A ladder of bounds on the lowest ¹A₁, ³B₂ and ³A₁ levels of He₂H₂⁴⁺ (R × 2R rectangle, R = 1.5 bohr)

Two electrons move in the continuum around fixed nuclei: He(1), He(2), H(1) and H(2) go round a rectangle, whose side He(1)–He(2) is R and whose side He(2)–H(1) is 2R, where R = 1.5. In atomic units Ĥ = h₁ + h₂ + 1/r₁₂, with h = −∇²/2 − 2/r_He(1) − 2/r_He(2) − 1/r_H(1) − 1/r_H(2). Energies omit the nuclear repulsion, 1/1.5 + 4/1.5 + 2·2/3 + 2·2/3.354 ≈ 5.859. The point group is C2v, with He(1) at (0, −0.75, −1.00), He(2) at (0, 0.75, −1.00), H(1) at (0, 0.75, 2.00) and H(2) at (0, −0.75, 2.00). In each of the sectors ¹A₁ (totally symmetric), ³B₂ (transforming like y) and ³A₁, the levels are E₀ ≤ E₁ ≤ …, with each multiplet counted once. Enclose E₀.

Bounds are rounded outwards (lower ones and ρ down, upper ones up). Percentage gaps come from the printed numbers.

The simplest bound unites the centres. With the hydrogen-like g_A = −∇²/2 − 6/r_A, h = (1/3)g_He(1) + (1/3)g_He(2) + (1/6)g_H(1) + (1/6)g_H(2), so dropping the repulsion and filling each g's shells gives at least −36 for singlets (1s²) and −22.5 for triplets (1s 2s). The states of h below −0.839 are counted by the eigenvalues above 1 of its Birman–Schwinger kernel. Expanding that in 2024 Sturmians, with a bound on the rest, shows that eigenvalue number 29 is at most 0.988, so there are only 28: 12×a₁ + 7×b₂ + 6×b₁ + 3×a₂. Gaussian orbitals |i⟩ approximate those, and 3×b₂ + 2×b₁ + 4×a₁ + a₂ more allow for correlation. Bounds on their residuals prove h ≥ Σ eᵢ|i⟩⟨i| − 0.839(1 − P), where P projects on all 38. These are the main ones used below, with their radius about the centre of charge, their mean inverse distance from each kind of centre (which shows where they sit) and their e:

orbital | √⟨r²⟩ | ⟨1/r_He(1)⟩ | ⟨1/r_H(1)⟩ | e
1a₁ | 1.36 | 1.39 | 0.32 | −4.298
1b₂ | 1.51 | 1.43 | 0.32 | −3.452
2a₁ | 1.97 | 0.43 | 0.87 | −2.637
3a₁ | 2.1 | 0.59 | 0.56 | −2.095
2b₂ | 2.3 | 0.41 | 0.69 | −1.912
4a₁ | 2.6 | 0.55 | 0.32 | −1.800
5a₁ | 2.4 | 0.62 | 0.33 | −1.616
3b₂ | 3.1 | 0.49 | 0.32 | −1.469

¹A₁ has 16·17/2 (a₁⊗a₁) + 10·11/2 (b₂⊗b₂) + 8·9/2 (b₁⊗b₁) + 4·5/2 (a₂⊗a₂) = 237 configurations. ³B₂ has 16·10 (a₁⊗b₂) + 8·4 (b₁⊗a₂) = 192 configurations. ³A₁ has 16·15/2 (a₁⊗a₁) + 10·9/2 (b₂⊗b₂) + 8·7/2 (b₁⊗b₁) + 4·3/2 (a₂⊗a₂) = 199 configurations. Without repulsion a configuration has its bare energy, the sum of its e. A state with an electron outside P is only known to lie above −4.298 − 0.839 = −5.137, a ceiling on every bound from these orbitals. Bazley's projection restores part of the repulsion: by Cauchy–Schwarz, 1/r₁₂ is at least the operator that is (Q r₁₂ Q)⁻¹ on a set Q of configurations and 0 elsewhere, so that replacement lowers every level.

Alone in Q, a configuration is lifted by 1/⟨r₁₂⟩, which is less than its true ⟨1/r₁₂⟩, while the others stay at their bare energies. The lowest few are:

sector | configuration | bare | ⟨r₁₂⟩ | bare + 1/⟨r₁₂⟩ | ⟨1/r₁₂⟩
¹A₁ | (1a₁)² | −4.298 − 4.298 = −8.596 | 1.246 | −7.79 | 1.07
¹A₁ | 1a₁ 2a₁ | −4.298 − 2.637 = −6.935 | 2.687 | −6.56 | 0.453
¹A₁ | (1b₂)² | −3.452 − 3.452 = −6.904 | 1.471 | −6.22 | 0.997
¹A₁ | 1a₁ 3a₁ | −4.298 − 2.095 = −6.393 | 2.181 | −5.93 | 0.652
³B₂ | 1a₁ 1b₂ | −4.298 − 3.452 = −7.750 | 1.732 | −7.17 | 0.650
³B₂ | 1a₁ 2b₂ | −4.298 − 1.912 = −6.210 | 2.965 | −5.87 | 0.383
³B₂ | 1b₂ 2a₁ | −3.452 − 2.637 = −6.089 | 2.805 | −5.73 | 0.406
³B₂ | 1a₁ 3b₂ | −4.298 − 1.469 = −5.767 | 2.887 | −5.42 | 0.411
³A₁ | 1a₁ 2a₁ | −4.298 − 2.637 = −6.935 | 2.753 | −6.57 | 0.412
³A₁ | 1a₁ 3a₁ | −4.298 − 2.095 = −6.393 | 2.339 | −5.97 | 0.534
³A₁ | 1a₁ 4a₁ | −4.298 − 1.800 = −6.098 | 2.484 | −5.70 | 0.472
³A₁ | 1a₁ 5a₁ | −4.298 − 1.616 = −5.914 | 2.277 | −5.47 | 0.533

With Q made of all configurations of the lowest orbitals (41 s in all), each sector's first two levels are bounded as follows:

orbitals | size of Q in ¹A₁ | E₀ ≥ | E₁ ≥ | size of Q in ³B₂ | E₀ ≥ | E₁ ≥ | size of Q in ³A₁ | E₀ ≥ | E₁ ≥
1 | 1 | −7.794 | −6.935 | 0 | −7.750 | −6.210 | 0 | −6.935 | −6.393
2 | 2 | −7.761 | −6.935 | 1 | −7.173 | −6.210 | 0 | −6.935 | −6.393
3 | 4 | −7.759 | −6.559 | 2 | −7.173 | −6.210 | 1 | −6.572 | −6.393
4 | 5 | −7.756 | −6.559 | 2 | −7.173 | −6.210 | 1 | −6.572 | −6.393
6 | 10 | −7.752 | −6.548 | 6 | −7.172 | −5.871 | 4 | −6.561 | −6.098
9 | 21 | −7.735 | −6.545 | 10 | −7.158 | −5.871 | 12 | −6.559 | −5.923
13 | 35 | −7.732 | −6.542 | 26 | −7.154 | −5.866 | 22 | −6.555 | −5.918
28 | 133 | −7.723 | −6.540 | 102 | −7.148 | −5.860 | 105 | −6.554 | −5.904
33 | 184 | −7.712 | −6.538 | 147 | −7.142 | −5.857 | 151 | −6.552 | −5.892
38 | 237 | −7.685 | −6.537 | 192 | −7.126 | −5.856 | 199 | −6.551 | −5.888

For a normalized ψ of K symmetrized correlated Gaussians, λ = ⟨Ĥ⟩ is an upper bound and r = (Ĥ − λ)ψ is the residual. If λ < ρ ≤ E₁, then (Ĥ − E₀)(Ĥ − ρ) ≥ 0, which gives Temple's E₀ ≥ λ − ‖r‖²/(ρ − λ). Even with half its kinetic energy, h is certified to stay above −7. So with T the electrons' kinetic energy and any s > 0, Ĥ + c ≥ (T + s)/2 for c = 14 + s/2. Dividing the product by Ĥ + c discounts the residual's short wavelengths, and gives the weighted bound E₀ ≥ λ − μ(ρ + c)/(ρ − λ) for a certified μ ≥ 2⟨r|(T + s)⁻¹|r⟩. Both norms are rounded up far enough to cover the rounding of λ.

¹A₁ has ρ = −6.537, s = 2 and c = 15:

K | λ | ‖r‖² | μ | Temple's bound | weighted bound | seconds
4 | −7.587 | 5.57 | 0.0850 | −12.90 | −8.273 | 0.2
8 | −7.615 | 3.88 | 0.0220 | −11.22 | −7.788 | 0.5
16 | −7.6223 | 1.73 | 0.00468 | −9.22 | −7.6588 | 1.3
32 | −7.62404 | 0.822 | 0.000709 | −8.381 | −7.62956 | 2.9
64 | −7.624278 | 0.374 | 8.92×10⁻⁵ | −7.969 | −7.624973 | 8.7
128 | −7.6243081 | 0.139 | 1.03×10⁻⁵ | −7.753 | −7.6243883 | 29
256 | −7.6243112 | 0.0699 | 1.48×10⁻⁶ | −7.6886 | −7.6243228 | 110

In the last row ρ − λ = 1.0873112, so the weighted bound subtracts 1.48×10⁻⁶·8.463/1.0873112 ≤ 0.0000116.

³B₂ has ρ = −5.856, s = 5 and c = 16.5:

K | λ | ‖r‖² | μ | Temple's bound | weighted bound | seconds
4 | −7.057 | 5.75 | 0.0497 | −11.85 | −7.498 | 0.2
8 | −7.0823 | 2.77 | 0.0116 | −9.35 | −7.1830 | 0.4
16 | −7.0875 | 1.81 | 0.00207 | −8.56 | −7.1054 | 1.2
32 | −7.08845 | 0.672 | 0.000337 | −7.634 | −7.09137 | 3.1
64 | −7.088602 | 0.349 | 3.90×10⁻⁵ | −7.372 | −7.088939 | 8.0
128 | −7.0886172 | 0.135 | 5.47×10⁻⁶ | −7.199 | −7.0886645 | 24
256 | −7.0886187 | 0.0685 | 1.50×10⁻⁶ | −7.1442 | −7.0886317 | 99

In the last row ρ − λ = 1.2326187, so the weighted bound subtracts 1.50×10⁻⁶·10.644/1.2326187 ≤ 0.0000130.

³A₁ has ρ = −5.888, s = 5 and c = 16.5:

K | λ | ‖r‖² | μ | Temple's bound | weighted bound | seconds
4 | −6.485 | 3.56 | 0.0603 | −12.45 | −7.557 | 0.3
8 | −6.512 | 2.41 | 0.0222 | −10.38 | −6.890 | 0.6
16 | −6.527 | 1.04 | 0.00758 | −8.16 | −6.653 | 1.2
32 | −6.5311 | 0.764 | 0.00178 | −7.72 | −6.5605 | 3.2
64 | −6.53202 | 0.339 | 0.000315 | −7.059 | −6.53722 | 8.6
128 | −6.532152 | 0.154 | 3.52×10⁻⁵ | −6.772 | −6.532732 | 27
256 | −6.5321654 | 0.0597 | 4.61×10⁻⁶ | −6.6249 | −6.5322414 | 100

In the last row ρ − λ = 0.6441654, so the weighted bound subtracts 4.61×10⁻⁶·10.612/0.6441654 ≤ 0.0000760.

Here are the lower bounds together. In brackets is each one's gap to the best upper bound, relative to the ionization energy (the ion's ground energy, from a separate trial function, less this level's upper bound: −4.286 + 7.624 = 3.338 for ¹A₁, −4.286 + 7.088 = 2.802 for ³B₂, −4.286 + 6.532 = 2.246 for ³A₁).

method | ¹A₁ | ³B₂ | ³A₁
united centres | −36 (850%) | −22.5 (550%) | −22.5 (711%)
bare | −8.596 (29%) | −7.750 (24%) | −6.935 (18%)
Bazley, one configuration | −7.794 (5.1%) | −7.173 (3.0%) | −6.572 (1.8%)
Bazley, 38 orbitals | −7.685 (1.8%) | −7.126 (1.3%) | −6.551 (0.84%)
Temple | −7.6886 (1.9%) | −7.1442 (2.0%) | −6.6249 (4.1%)
weighted | −7.6243228 (0.00035%) | −7.0886317 (0.00046%) | −6.5322414 (0.0034%)
E₀ ∈ | [−7.6243228, −7.6243112] | [−7.0886317, −7.0886187] | [−6.5322414, −6.5321654]

³B₂ − ¹A₁ is in [0.5356795, 0.5357041], and the first row whose bound on ³B₂ proves that order is "Bazley, one configuration". ³A₁ − ¹A₁ is in [1.0920698, 1.0921574], and the first row whose bound on ³A₁ proves that order is "bare". Adding at least 5.859 for the centres puts ¹A₁ above −1.766, at least 2.234 above separated ground-state He⁺ + He⁺ + H⁺ + H⁺ (−2 − 2 = −4). Adding at least 5.859 for the centres puts ³B₂ above −1.230, at least 2.770 above separated ground-state He⁺ + He⁺ + H⁺ + H⁺. The lowest triplet is ³B₂, as the same methods give ³A₁ ≥ −6.5322414, ³B₁ ≥ −5.928 and ³A₂ ≥ −5.381. The last trial functions have these means, which are not bounds (Σ runs over the electrons, and equivalent centres are averaged):

state | kinetic energy | r₁₂ | 1/r₁₂ | Σ1/r_He(1) | Σ1/r_H(1)
¹A₁ | 3.502 | 1.48 | 0.848 | 2.669 | 0.650
³B₂ | 4.572 | 1.82 | 0.616 | 2.749 | 0.640
³A₁ | 2.669 | 3.00 | 0.367 | 1.759 | 1.265